Building Bazley's bound for ¹A₁′, ³E′ and ¹E′ in BH₃⁶⁺ (centred triangle, R = 0.8 bohr)

Two electrons move in the continuum around fixed nuclei: H(1), H(2) and H(3) form an equilateral triangle, at a distance R from B at its centre, where R = 0.8. In atomic units Ĥ = h₁ + h₂ + 1/r₁₂, with h = −∇²/2 − 5/r_B − 1/r_H(1) − 1/r_H(2) − 1/r_H(3). Energies omit the nuclear repulsion, 3·5/0.8 + 3·1/1.386 ≈ 20.915. The point group is D3h, with B at (0, 0, 0), H(1) at (0.80, 0, 0), H(2) at (−0.40, 0.69, 0) and H(3) at (−0.40, −0.69, 0). In each of the sectors ¹A₁′ (totally symmetric), ³E′ (transforming like x) and ¹E′, the levels are E₀ ≤ E₁ ≤ …, with each multiplet counted once. Which configurations carry the lower bound on E₀?

Bounds are rounded outwards (lower ones down, upper ones up). Gaps and percentages come from the printed numbers.

The states of h below −1.59 are counted by the eigenvalues above 1 of its Birman–Schwinger kernel. Expanding that in 2024 Sturmians, with a bound on the rest, shows that eigenvalue number 31 is at most 0.915, so there are only 30: 7×a₁′ + 6×e′ + 4×a₂″ + 3×e″ + a₂′. Gaussian orbitals |i⟩ approximate those, and 2×a₂″ + 3×e′ + 3×a₁′ + e″ more, marked °, allow for correlation. Bounds on their residuals prove h ≥ Σ eᵢ|i⟩⟨i| − 1.59(1 − P), where P projects on all 43. These are the main ones used below, with their radius about the centre of charge, their mean inverse distance from each kind of centre (which shows where they sit) and their e:

orbital | √⟨r²⟩ | ⟨1/r_B⟩ | ⟨1/r_H(1)⟩ | e
1a₁′ | 0.345 | 5.00 | 1.25 | −16.250
1e′ | 0.882 | 1.47 | 1.25 | −6.618
2a₁′ | 1.06 | 1.58 | 1.08 | −6.073
2e′ | 1.4 | 0.87 | 0.89 | −3.623
3a₁′ | 1.5 | 0.81 | 0.76 | −3.357
3e′ | 1.9 | 0.76 | 0.65 | −3.125
4a₁′ | 2.2 | 0.76 | 0.58 | −2.942
6e′ | 3.4 | 0.45 | 0.40 | −1.816
7a₁′ | 3.7 | 0.44 | 0.36 | −1.732
7e′° | 1.6 | 1.45 | 1.04 | −0.465
8a₁′° | 1.7 | 1.10 | 1.40 | −0.396
8e′° | 1.8 | 1.23 | 1.14 | −0.381
9a₁′° | 1.6 | 1.65 | 0.90 | −0.158
10a₁′° | 0.74 | 5.88 | 1.31 | 2.534
9e′° | 0.82 | 2.45 | 1.55 | 2.720

Without repulsion a configuration has its bare energy, the sum of its e. A state with an electron outside P is only known to lie above −16.250 − 1.59 = −17.840, a ceiling on every bound from these orbitals. Bazley's projection restores part of the repulsion: by Cauchy–Schwarz, 1/r₁₂ is at least the operator that is (Q r₁₂ Q)⁻¹ on a set Q of configurations and 0 elsewhere, so that replacement lowers every level. A bound is set either by an eigenvalue of the matrix inside Q or by something left outside. Q starts from the lowest configuration. Each later step adds the lowest one outside if that holds the bound down, and otherwise the one that gains most at that step. The first few give a certificate: with their bare energies D on a diagonal and a rounded matrix M ≥ Q r₁₂ Q, completing squares in D + M⁻¹ − x leaves as many negative ones as there are eigenvalues below x. That is done with the exact M⁻¹ and shown rounded, without terms under 0.0005, and rounding M and x can leave it a little below the table's row for the same configurations. The conclusions use each table's last row, and not these short certificates.

¹A₁′ has 10·11/2 (a₁′⊗a₁′) + 9·10/2 (e′⊗e′) + 6·7/2 (a₂″⊗a₂″) + 4·5/2 (e″⊗e″) + 1·2/2 (a₂′⊗a₂′) = 132 configurations. From above, 128 correlated Gaussians give −29.5243, which leaves 2.9757 to recover from bare (1a₁′)².

added to Q | its bare energy | bound set by | E₀ ≥ | recovered
(1a₁′)² | −16.250 − 16.250 = −32.500 | Q's matrix | −30.210 | 77.0%
1a₁′ 2a₁′ | −16.250 − 6.073 = −22.323 | Q's matrix | −30.110 | 80.3%
1a₁′ 10a₁′° | −16.250 + 2.534 = −13.716 | Q's matrix | −30.055 | 82.2%
1a₁′ 4a₁′ | −16.250 − 2.942 = −19.192 | Q's matrix | −30.019 | 83.4%
1a₁′ 9a₁′° | −16.250 − 0.158 = −16.408 | Q's matrix | −29.990 | 84.3%
1a₁′ 7a₁′ | −16.250 − 1.732 = −17.982 | Q's matrix | −29.944 | 85.9%
1a₁′ 8a₁′° | −16.250 − 0.396 = −16.646 | Q's matrix | −29.930 | 86.4%
all 132 |  | Q's matrix | −29.754 | 92.3%

For the first three, with x = −30.066:

rows of M | rows of M⁻¹, to four decimals | diagonal of D + M⁻¹ − x
0.438  −0.144  −0.066 | 2.4567  0.3798  0.3233 | 0.0227
−0.144  1.026  −0.111 | 0.3798  1.0522  0.2245 | 8.7952
−0.066  −0.111  0.632 | 0.3233  0.2245  1.6555 | 18.0055

The quadratic form is about 18.005(v₃ + 0.018v₁ + 0.012v₂)² + 8.792(v₂ + 0.043v₁)² + 0.0008v₁². Outside Q nothing is below 1a₁′ 3a₁′ at −19.607, so E₀ ≥ −30.066, against the table's −30.055.

³E′ has 10·9 (a₁′⊗e′) + 9·8/2 (e′⊗e′) + 9·1 (e′⊗a₂′) + 6·4 (a₂″⊗e″) + 4·3/2 (e″⊗e″) = 165 configurations. From above, 128 correlated Gaussians give −21.6179, which leaves 1.2501 to recover from bare 1a₁′ 1e′.

added to Q | its bare energy | bound set by | E₀ ≥ | recovered
1a₁′ 1e′ | −16.250 − 6.618 = −22.868 | Q's matrix | −21.773 | 87.6%
1a₁′ 3e′ | −16.250 − 3.125 = −19.375 | Q's matrix | −21.742 | 90.1%
1e′ 2a₁′ | −6.618 − 6.073 = −12.691 | Q's matrix | −21.727 | 91.3%
1a₁′ 8e′° | −16.250 − 0.381 = −16.631 | Q's matrix | −21.717 | 92.1%
1a₁′ 6e′ | −16.250 − 1.816 = −18.066 | Q's matrix | −21.700 | 93.4%
1a₁′ 9e′° | −16.250 + 2.720 = −13.530 | Q's matrix | −21.691 | 94.2%
1a₁′ 7e′° | −16.250 − 0.465 = −16.715 | Q's matrix | −21.688 | 94.4%
all 165 |  | Q's matrix | −21.634 | 98.7%

For the first three, with x = −21.729:

rows of M | rows of M⁻¹, to four decimals | diagonal of D + M⁻¹ − x
0.913  −0.238  −0.133 | 1.1488  0.1482  0.1025 | 0.0098
−0.238  1.833  0.018 | 0.1482  0.5647  0.0065 | 2.9187
−0.133  0.018  1.465 | 0.1025  0.0065  0.6918 | 9.7298

The quadratic form is about 9.730(v₃ + 0.011v₁ + 0.001v₂)² + 2.919(v₂ + 0.051v₁)² + 0.0012v₁². Outside Q nothing is below 1a₁′ 2e′ at −19.873, so E₀ ≥ −21.729, against the table's −21.727.

¹E′ has 10·9 (a₁′⊗e′) + 9·10/2 (e′⊗e′) + 9·1 (e′⊗a₂′) + 6·4 (a₂″⊗e″) + 4·5/2 (e″⊗e″) = 178 configurations. From above, 128 correlated Gaussians give −21.4338, which leaves 1.4342 to recover from bare 1a₁′ 1e′.

added to Q | its bare energy | bound set by | E₀ ≥ | recovered
1a₁′ 1e′ | −16.250 − 6.618 = −22.868 | Q's matrix | −21.676 | 83.1%
1a₁′ 3e′ | −16.250 − 3.125 = −19.375 | Q's matrix | −21.629 | 86.4%
1a₁′ 8e′° | −16.250 − 0.381 = −16.631 | Q's matrix | −21.606 | 88.0%
1a₁′ 6e′ | −16.250 − 1.816 = −18.066 | Q's matrix | −21.575 | 90.2%
1a₁′ 9e′° | −16.250 + 2.720 = −13.530 | Q's matrix | −21.541 | 92.5%
1a₁′ 7e′° | −16.250 − 0.465 = −16.715 | Q's matrix | −21.530 | 93.3%
1e′ 2e′ | −6.618 − 3.623 = −10.241 | Q's matrix | −21.526 | 93.6%
all 178 |  | Q's matrix | −21.481 | 96.7%

For the first three, with x = −21.609:

rows of M | rows of M⁻¹, to four decimals | diagonal of D + M⁻¹ − x
0.840  −0.270  −0.122 | 1.2792  0.2107  0.1443 | 0.0202
−0.270  1.819  −0.263 | 0.2107  0.5991  0.1250 | 2.8331
−0.122  −0.263  1.466 | 0.1443  0.1250  0.7166 | 5.6946

The quadratic form is about 5.695(v₃ + 0.025v₁ + 0.022v₂)² + 2.830(v₂ + 0.073v₁)² + 0.0013v₁². Outside Q nothing is below 1a₁′ 2e′ at −19.873, so E₀ ≥ −21.609, against the table's −21.606.

Taking out of the full Q every configuration with an orbital of one symmetry lowers the bounds by:

orbitals | ¹A₁′ | ³E′ | ¹E′
a₁′ | 2.746 (to bare (1a₁′)²) | 1.234 (to bare 1a₁′ 1e′) | 1.387 (to bare 1a₁′ 1e′)
e′ | 0.080 | 1.234 (to bare 1a₁′ 1e′) | 1.387 (to bare 1a₁′ 1e′)
a₂″ | 0.046 | 0.007 | 0.012
e″ | 0.002 | 0.007 | 0.012
a₂′ | under 0.001 | under 0.001 | under 0.001

The full bounds took 44 s. In the vector that attains each (uncertified), the slack comes from the projected repulsion and from replacing h by e. Those two parts reach from the unrounded bound up to that vector's own true energy, and so need not add up to the gap to the Gaussians' upper bound. That gap is also given relative to the ionization energy (the ion's ground energy, from a separate trial function, less this level's upper bound: −16.250 + 29.524 = 13.274 for ¹A₁′, −16.250 + 21.617 = 5.367 for ³E′, −16.250 + 21.433 = 5.183 for ¹E′).

sector | leading weights | true − projected repulsion | ⟨h₁ + h₂⟩ − bare | gap
¹A₁′ | (1a₁′)² 0.993, 1a₁′ 2a₁′ 0.0044, 1a₁′ 10a₁′° 0.00078 | 2.8899 − 2.6563 = 0.2336 | 0.0136 | 0.2297 (1.7%)
³E′ | 1a₁′ 1e′ 0.991, 1a₁′ 3e′ 0.0063, 1a₁′ 8e′° 0.00078 | 1.2081 − 1.1943 = 0.0138 | 0.0057 | 0.0161 (0.30%)
¹E′ | 1a₁′ 1e′ 0.982, 1a₁′ 3e′ 0.012, 1a₁′ 8e′° 0.0018 | 1.3523 − 1.3096 = 0.0427 | 0.0118 | 0.0472 (0.91%)